Combining N-representability conditions on a budget: 6 electrons in 6 orbitals of carbonyl selenide with its O–C bond stretched to 1.95 Å

Carbonyl selenide (COSe, SMILES O=C=[Se]), with its O–C bond stretched from 1.15 to 1.95 Å. It lies along z. Bond lengths in Å: C–Se 1.67. We keep 6 electrons in 6 localized RHF/def2-SVP orbitals, and freeze the other 42. Filled in the mean field: 1 = σ(O–C), 2 = px(O), 3 = py(O). Empty: 4 = πx*(C–Se), 5 = πy*(C–Se), 6 = σ*(O–C).

H = Σ h_pq E_pq + ½ Σ (pq|rs)(E_pq E_rs − δ_qr E_ps), where E_pq = a_p†a_q + b_p†b_q, and a and b annihilate up and down electrons. Our bounds are for this finite model, defined by these rounded integrals, with h_pq = h_qp, (pq|rs) = (qp|rs) = (rs|pq) and all others zero. All energies are in millihartree.
h11 = −2703, h22 = −3329, h33 = −3329, h44 = −1719, h55 = −1719, h66 = −3219, h16 = −401, h24 = 175, h35 = 175
(11|11) = 608, (11|22) = 365, (11|33) = 365, (11|44) = 456, (11|55) = 456, (11|66) = 443, (22|22) = 770, (22|33) = 694, (22|44) = 238, (22|55) = 235, (22|66) = 668, (33|33) = 770, (33|44) = 235, (33|55) = 238, (33|66) = 668, (44|44) = 477, (44|55) = 435, (44|66) = 291, (55|55) = 477, (55|66) = 291, (66|66) = 726
(12|12) = 9, (13|13) = 9, (14|14) = 63, (15|15) = 63, (16|16) = 99, (23|23) = 38, (24|24) = 13, (25|25) = 1, (26|26) = 35, (34|34) = 1, (35|35) = 13, (36|36) = 35, (45|45) = 21, (46|46) = 11, (56|56) = 11
(11|16) = −87, (11|24) = 12, (11|35) = 12, (22|16) = 129, (22|24) = −71, (22|35) = −61, (33|16) = 129, (33|24) = −61, (33|35) = −71, (44|16) = −90, (44|24) = 25, (44|35) = 21, (55|16) = −90, (55|24) = 21, (55|35) = 25, (66|16) = 113, (66|24) = −51, (66|35) = −51
(12|14) = 12, (12|26) = 13, (12|46) = −6, (13|15) = 12, (13|36) = 13, (13|56) = −6, (14|26) = −2, (14|46) = −25, (15|36) = −2, (15|56) = −25, (16|24) = −27, (16|35) = −27, (23|25) = −5, (23|34) = −5, (23|45) = 2, (24|35) = 11, (25|34) = 1, (25|45) = 2, (26|46) = −4, (34|45) = 2, (36|56) = −4

What is the best lower bound on the energy E of the lowest singlet that we can find, if the conditions that we add to P, Q and G may cost 1500 in all? The variational 2-RDM (two-electron reduced density matrix) lower bound, or bootstrap, is a semidefinite program. Its unknowns are the one- and two-body moments (expectation values), and it minimizes ⟨H⟩ under conditions that the true state meets. The moments that it finds, the minimizer, need not be those of any state. They can be taken real, and averaged over spin rotations and the changes of orbitals' signs that leave H unchanged. We start with the sum rules ⟨N⟩ = 6, ⟨E_pq N⟩ = 6⟨E_pq⟩ and ⟨S²⟩ = 0, and with ⟨O†O⟩ ≥ 0 for every O that removes two electrons (the P condition), adds two (Q) or moves one (G).

For orbital 1, say, α1 = a1†a1, β1 = b1†b1, α1′ = 1 − α1, n1 = E11, m1 = 2 − n1, S1 is its spin, and z1 and s1 project on zero and single occupation. A configuration lists the number of electrons in each orbital. The upper bound comes from a truncated configuration-interaction (CI) trial state, here CI in the configurations 222000, 112101, 121011, 212100, 221010, 220002, 202002, 122001, 022002, 022200, 022020 and 211110, at −11034.340. Its main configurations, with their weights rounded down, are 222000 84.9%, 112101 3.3%, 121011 3.3%, 212100 2.0%, 221010 2.0%, 220002 1.1%. We build several such states with the help of full CI, which is affordable here, and pick one with a small error. Full CI also guides the search, by showing how much is left to gain. Numbers are computed in floating point unless they are called proved. Proved bounds are rounded outwards. Unproved energies and gains can be off by 1 in their last digit, as we round them so that they add up. Working uses the printed numbers, an expectation value given without working uses the unrounded moments, and a 0 may be a small number rounded.

P, Q and G give −11051.295, which leaves a gap of 16.955. We show a few of the moments, rounded, in units of 10⁻⁴. We mostly pick ones that differ a lot from the trial state's, or that a test below depends on.
moment | meaning | trial state | minimizer
z1 | σ(O–C) empty | 118 | 372
m1n6 | holes in σ(O–C) times electrons in σ*(O–C) | 918 | 1881
S1·S4 | spin correlation of σ(O–C) and πx*(C–Se) | 72 | 139
S1·S6 | spin correlation of σ(O–C) and σ*(O–C) | −486 | −493
S2·S4 | spin correlation of px(O) and πx*(C–Se) | −377 | −601
E61 | an electron from σ(O–C) to σ*(O–C) | 1711 | 1970
E61² | a pair from σ(O–C) to σ*(O–C) | −1224 | −2757
Against the trial state, the minimizer changes the terms of H that move no electrons by +21.28. Among the others, it saves most on moving a pair from σ(O–C) to σ*(O–C) (−15.17), then an electron from σ(O–C) to σ*(O–C) (−6.99), then an electron from px(O) to πx*(C–Se) (−5.48).
With K = n4 + n5 + n6 electrons excited, ⟨K(K − 1)⟩/⟨K⟩ would be 1 for double excitations alone. It is 0.81 in the trial state and 1.27 in the minimizer, whose excitations come in larger bunches.

Erdahl's T1 condition is ⟨O†O + OO†⟩ ≥ 0 for any sum O of products of three annihilators. The three-body terms cancel. T2 is like T1, but for products of a creator followed by two annihilators. The negative eigenvalues of the whole T1 matrix, over spin orbitals, add up to −2709 in those units, with most weight on products of the orbitals 145 (14%), 236 (8%), 166 (7%) and 146 (5%). Those of T2 add up to −15724, led by 1†16 (4%), 1†23 (3%), 6†14 (3%) and 6†15 (3%).

To find the numbered tests, we scan thousands of simple inequalities at the minimizer, and pick a few that it breaks, favouring short ones with a large estimated gain.

(1) The spin of σ*(O–C) can couple to σ(O–C) only while that holds one electron, and S1·S6 is −¾ in a singlet and ¼ in a triplet. So S1·S6 ≥ −¾ s1.
⟨¾ s1 + S1·S6⟩ = ¾(613) + (−493) ≈ −33, which is impossible. The trial state gives 70.

(2) W = 5 S1·S6 − 3 S1·S4 vanishes unless σ(O–C) has an unpaired electron. If only orbital 6 has one too, W ≥ −15/4, and if only 4 has, W ≥ −¾. If both have, W is ½ in the quartet and −4 or 3 in the doublets. So W ≥ −4 s1.
⟨4 s1 + 5 S1·S6 − 3 S1·S4⟩ = 4(613) + 5(−493) − 3(139) = −430, which is impossible. The trial state gives 322.

(3) This tests the spins and occupations of σ(O–C), px(O) and σ*(O–C) with the T2 operators u = b1†a1a6, v = b2†a2a6 and w = b3†a3a6, writing (u,v) for ⟨u†v + vu†⟩.
(u,u) = ⟨α1β1′α6 + α1′β1α6′⟩ = ⟨½ m1 − z1 + ⅔ S1·S6⟩ = ½(1357) − 372 + ⅔(−493) ≈ −22.2, which is already impossible
(v,v) = ⟨α2β2′α6 + α2′β2α6′⟩ = ⟨½ m2 − z2 + ⅔ S2·S6⟩ = ½(1147) − 138 + ⅔(96) = 499.5
(w,w) = ⟨α3β3′α6 + α3′β3α6′⟩ = ⟨½ m3 − z3 + ⅔ S3·S6⟩ = ½(1147) − 138 + ⅔(96) = 499.5
(u,v) = ⟨−a1†b2†b1a2⟩ = ⟨⅔ S1·S2⟩ = ⅔(−122) ≈ −81
(u,w) = ⟨−a1†b3†b1a3⟩ = ⟨⅔ S1·S3⟩ = ⅔(−122) ≈ −81
(v,w) = ⟨−a2†b3†b2a3⟩ = ⟨⅔ S2·S3⟩ = ⅔(−4) ≈ −2.7
For O = 5u + v + w, (O,O) = 25(−22.2) + 499.5 + 499.5 + 10(−81) + 10(−81) + 2(−2.7) ≈ −1181, which is impossible. The trial state gives 393.

Braces limit O to some orbitals. Three sets in braces give the orbitals for each of O's three factors. Doublet or quartet limits O to that spin. We can ask that a few orbitals have a positive reduced density matrix, with only the electron numbers and spins that the other orbitals can complete. Its higher moments are new unknowns, shared with any other condition on those orbitals.
A condition's cost is its number of Lagrange multipliers: one for an equation or inequality, and r(r + 1)/2 for each spin block with r rows, which makes 2034 for P, Q and G. Its least eigenvalue is that of its matrix at the current minimizer, in the moments' units, with a row for each distinct product of operators. Its gain is the rise in the bound when we add it and solve again. A density matrix has a row for each allowed state. Higher moments are chosen to make the least eigenvalue as large as possible, even where kept conditions share them.
These are the candidates, each tried on its own. Some come from the tests. The others are of types drawn at random, with any orbitals picked from many choices for a large estimated gain, at this minimizer or at the one with another candidate added.
condition | cost | least eigenvalue | gain
(a) density matrix of {1,4,6} | 105 | −7.3 | 1.170
(b) T2 on {1,2,3}†{6}{1,2,3} | 216 | −47 | 0.874
(c) T1 on {1,4,5,6} | 220 | −48 | 0.792
(d) density matrices of {1,2,4}, {1,3,5}, {1,5,6} and {2,4,6} | 420 | −7.3 | 2.038
(e) density matrices of {1,2,4}, {1,5,6}, {2,4,6} and {3,5,6} | 420 | −7.3 | 1.794
(f) T1 on {1,3,4}{1,5,6}{3,4,5,6} | 721 | −83 | 2.297
(g) T1 on {3,5,6}{1,3,4,5}{1,3,4,6} | 796 | −85 | 2.231
(h) doublet T1 on {1,5}{2,4,6}{1,2,3,4,5,6} | 903 | −115 | 2.322

Do the gains add? We try some pairs.
conditions | cost | sum of their gains | gain together
(a) and (g) | 901 | 3.401 | 2.682
(a) and (h) | 1008 | 3.492 | 2.811
(b) and (f) | 937 | 3.171 | 2.339
(b) and (h) | 1119 | 3.196 | 2.322
(c) and (d) | 640 | 2.830 | 2.055
(c) and (e) | 640 | 2.586 | 1.889
(c) and (f) | 941 | 3.089 | 2.299
(c) and (h) | 1123 | 3.114 | 2.643
(e) and (h) | 1323 | 4.116 | 3.546
(f) and (g) | 1517 | 4.528 | 2.547
(f) and (h) | 1624 | 4.619 | 3.810
(g) and (h) | 1699 | 4.553 | 3.903
Of these pairs, (f) and (g) overlap most, by 1.981. No pair gains much more than its parts.

These are all the combinations that fit the budget and leave no room for another candidate.
conditions | cost | sum of their gains | gain together
(a), (b), (c), (d) and (e) | 1381 | 6.668 | 2.569
(a), (b), (c) and (f) | 1262 | 5.133 | 2.499
(a), (b), (c) and (g) | 1337 | 5.067 | 2.682
(a), (b), (c) and (h) | 1444 | 5.158 | 2.939
(a), (b), (d) and (f) | 1462 | 6.379 | 3.442
(a), (b), (e) and (f) | 1462 | 6.135 | 3.377
(a), (c), (d) and (f) | 1466 | 6.297 | 3.442
(a), (c), (e) and (f) | 1466 | 6.053 | 3.377
(a), (d) and (g) | 1321 | 5.439 | 3.535
(a), (d) and (h) | 1428 | 5.530 | 4.060
(a), (e) and (g) | 1321 | 5.195 | 3.510
(a), (e) and (h) | 1428 | 5.286 | 4.043
(b), (d) and (g) | 1432 | 5.143 | 3.228
(b), (e) and (g) | 1432 | 4.899 | 3.144
(c), (d) and (g) | 1436 | 5.061 | 3.229
(c), (e) and (g) | 1436 | 4.817 | 3.159
We keep (a), (d) and (h). Adding up the separate gains would have chosen (a), (b), (c), (d) and (e), and lost 1.491.

The gap is now 12.895. What is still wrong with the minimizer?
moment | meaning | trial state | minimizer
m1 | holes in σ(O–C) | 978 | 1418
m3 | holes in py(O) | 776 | 1195
n6 | electrons in σ*(O–C) | 1283 | 1760
E61 | an electron from σ(O–C) to σ*(O–C) | 1711 | 2073
E61² | a pair from σ(O–C) to σ*(O–C) | −1224 | −2406
Against the trial state, the minimizer changes the terms of H that move no electrons by +27.16. Among the others, it saves most on moving an electron from σ(O–C) to σ*(O–C) (−15.80), then a pair from σ(O–C) to σ*(O–C) (−11.70), then an electron from py(O) to πy*(C–Se) (−5.41).
⟨K(K − 1)⟩/⟨K⟩ is 1.10, against 0.81 in the trial state.

The negative eigenvalues of T1 add up to −1547, led by 236 (9%), 145 (9%), 125 (9%) and 346 (9%). Those of T2 add up to −7890, led by 6†15 (6%), 1†36 (5%), 1†16 (4%) and 3†15 (3%).

T2′ extends T2 by letting each of its two squares add its own single annihilators, on any of the same orbitals, to O.
Leaving out each addition in turn would lose 0.439, 1.249 and 1.605. For comparison, P, Q and G would leave 10.478 with all of T1 at a cost of 2695, or 4.396 with all of T2′ at a cost of 30201.

For the conditions that we kept, the Lagrange multipliers write H as a constant plus terms with nonnegative expectation values (a sum-of-squares certificate, too long to print). Rounding them and the trial state, checking in exact arithmetic and rounding the result outwards proves −11047.235 ≤ E ≤ −11034.339.
Evaluating the certificate in the trial state shows where the remaining gap is, rounded so as to add up: 0.782 in P, 2.044 in Q, 6.293 in G, 0.213 in the density matrix of {1,4,6}, 1.446 in the density matrices of {1,2,4}, {1,3,5}, {1,5,6} and {2,4,6} and 2.117 in doublet T1 on {1,5}{2,4,6}{1,2,3,4,5,6}. Full CI gives −11037.654, so 3.314 of the gap is the trial state's own error.